Diamagnetism and the Landau bound combined

(a) A particle in the plane has H = Π² + V, where Π = p − A and ħ = 2m = 1. The field curl A is B = 4r² + 6, and V = r⁴/2 − r². Enclose its lowest energy E₀ over all angular momenta.
(b) As in (a), with V = 2r⁴ − r².
(c) As in (a), with V = 4r⁴ − r².

Bounds are rounded outwards (lower ones down, upper ones up). Gaps and percentages come from the rounded numbers as printed.

(a) As [Π₁, Π₂] = iB, Π² − B is a square. By the diamagnetic inequality also Π² ≥ div W − W² for any radial field W, with div W = W′ + W/r. Mixing them in shares θ and 1 − θ gives H ≥ U = V + θB + (1 − θ)(div W − W²).

θ = 1 has U = r⁴/2 + 3r² + 6, and so E₀ ≥ 6.

θ = 0 with W = r²/3 + 1/3 has
  U = r⁴/2 − r² + (−r⁴/9 − 2r²/9 + r − 1/9 + 1/(3r)) = 7r⁴/18 − 11r²/9 + r − 1/9 + 1/(3r)
  r(U − 1/6) = 7r⁵/18 − 11r³/9 + r² − 5r/18 + 1/3 = (r − 1)²[(1/144)(r − 4)² + 7r³/18 + 37r²/48] + 2/9 ≥ 0
so E₀ ≥ 1/6 > 0.166.

θ = 9/10 with W = 11r/2 has
  U = r⁴/2 − r² + (9/10)(4r² + 6) + (1/10)(11 − 121r²/4) = r⁴/2 − 17r²/40 + 13/2
  U − 32/5 = r⁴/2 − 17r²/40 + 1/10 = (1/2)(r² − 17/40)² + 31/3200 ≥ 0
so E₀ ≥ 32/5 = 6.4.

Upper bound. Take A azimuthal, of size r³ + 3r. Radial states see the potential r⁶ + 13r⁴/2 + 8r². The state ψ = e^(−ar²/2) has ⟨rⁿ⁺²⟩/⟨rⁿ⟩ = (n + 2)/(2a), and kinetic energy a. So ⟨H⟩ = a + 6/a³ + 13/a² + 8/a, which has a minimum near a = 3.96, and a = 4 gives E₀ ≤ 4 + 3/32 + 13/16 + 2 = 221/32 < 6.907.

So 6.400 ≤ E₀ ≤ 6.907, a gap of 7.2% of ⟨Π²⟩ (7.07). Numerically (uncertified) E₀ ≈ 6.8754. On the same scale the lower bounds 6.000, 0.166 and 6.400 miss it by 12%, 95% and 6.7%, and the upper by 0.45%.

(b) θ = 1 has U = 2r⁴ + 3r² + 6, and so E₀ ≥ 6.

θ = 0 with W = r² + 1/2 has
  U = 2r⁴ − r² + (−r⁴ − r² + 3r − 1/4 + 1/(2r)) = r⁴ − 2r² + 3r − 1/4 + 1/(2r)
  r(U − 7/4) = r⁵ − 2r³ + 3r² − 2r + 1/2 = (r − 1/2)²[(25/78)(r − 39/20)² + r³ + 53r²/78] + (9/32)(r − 5/6)² ≥ 0
so E₀ ≥ 7/4 = 1.75.

θ = 9/10 with W = 6r has
  U = 2r⁴ − r² + (9/10)(4r² + 6) + (1/10)(12 − 36r²) = 2r⁴ − r² + 33/5
  U − 259/40 = 2r⁴ − r² + 1/8 = 2(r² − 1/4)² ≥ 0
so E₀ ≥ 259/40 = 6.475.

Upper bound. Take A azimuthal, of size r³ + 3r. Radial states see the potential r⁶ + 8r⁴ + 8r². The state ψ = e^(−ar²/2) has ⟨rⁿ⁺²⟩/⟨rⁿ⟩ = (n + 2)/(2a), and kinetic energy a. So ⟨H⟩ = a + 6/a³ + 16/a² + 8/a, which has a minimum near a = 4.11, and a = 4 gives E₀ ≤ 4 + 3/32 + 1 + 2 = 227/32 < 7.094.

So 6.475 ≤ E₀ ≤ 7.094, a gap of 8.8% of ⟨Π²⟩ (7.07). Numerically (uncertified) E₀ ≈ 7.0557. On the same scale the lower bounds 6.000, 1.750 and 6.475 miss it by 15%, 75% and 8.2%, and the upper by 0.54%.

(c) θ = 1 has U = 4r⁴ + 3r² + 6, and so E₀ ≥ 6.

θ = 0 with W = r²/2 + 3r/2 has
  U = 4r⁴ − r² + (−r⁴/4 − 3r³/2 − 9r²/4 + 3r/2 + 3) = 15r⁴/4 − 3r³/2 − 13r²/4 + 3r/2 + 3
  U − 14/5 = 15r⁴/4 − 3r³/2 − 13r²/4 + 3r/2 + 1/5 = r(r − 7/10)²(15r/4 + 15/4) + (13/80)(r − 27/26)² + 103/4160 ≥ 0
so E₀ ≥ 14/5 = 2.8.

θ = 9/10 with W = r² + 6r has
  U = 4r⁴ − r² + (9/10)(4r² + 6) + (1/10)(−r⁴ − 12r³ − 36r² + 3r + 12) = 39r⁴/10 − 6r³/5 − r² + 3r/10 + 33/5
  U − 131/20 = 39r⁴/10 − 6r³/5 − r² + 3r/10 + 1/20 = (r − 1/2)²(39r²/10 + 27r/10 + 1/40) + (7/10)(r − 1/4)² ≥ 0
so E₀ ≥ 131/20 = 6.55.

Upper bound. Take A azimuthal, of size r³ + 3r. Radial states see the potential r⁶ + 10r⁴ + 8r². The state ψ = e^(−ar²/2) has ⟨rⁿ⁺²⟩/⟨rⁿ⟩ = (n + 2)/(2a), and kinetic energy a. So ⟨H⟩ = a + 6/a³ + 20/a² + 8/a, which has a minimum near a = 4.28, and a = 9/2 gives E₀ ≤ 9/2 + 16/243 + 80/81 + 16/9 = 3563/486 < 7.332.

So 6.550 ≤ E₀ ≤ 7.332, a gap of 11% of ⟨Π²⟩ (7.09). Numerically (uncertified) E₀ ≈ 7.2782. On the same scale the lower bounds 6.000, 2.800 and 6.550 miss it by 18%, 63% and 10%, and the upper by 0.76%.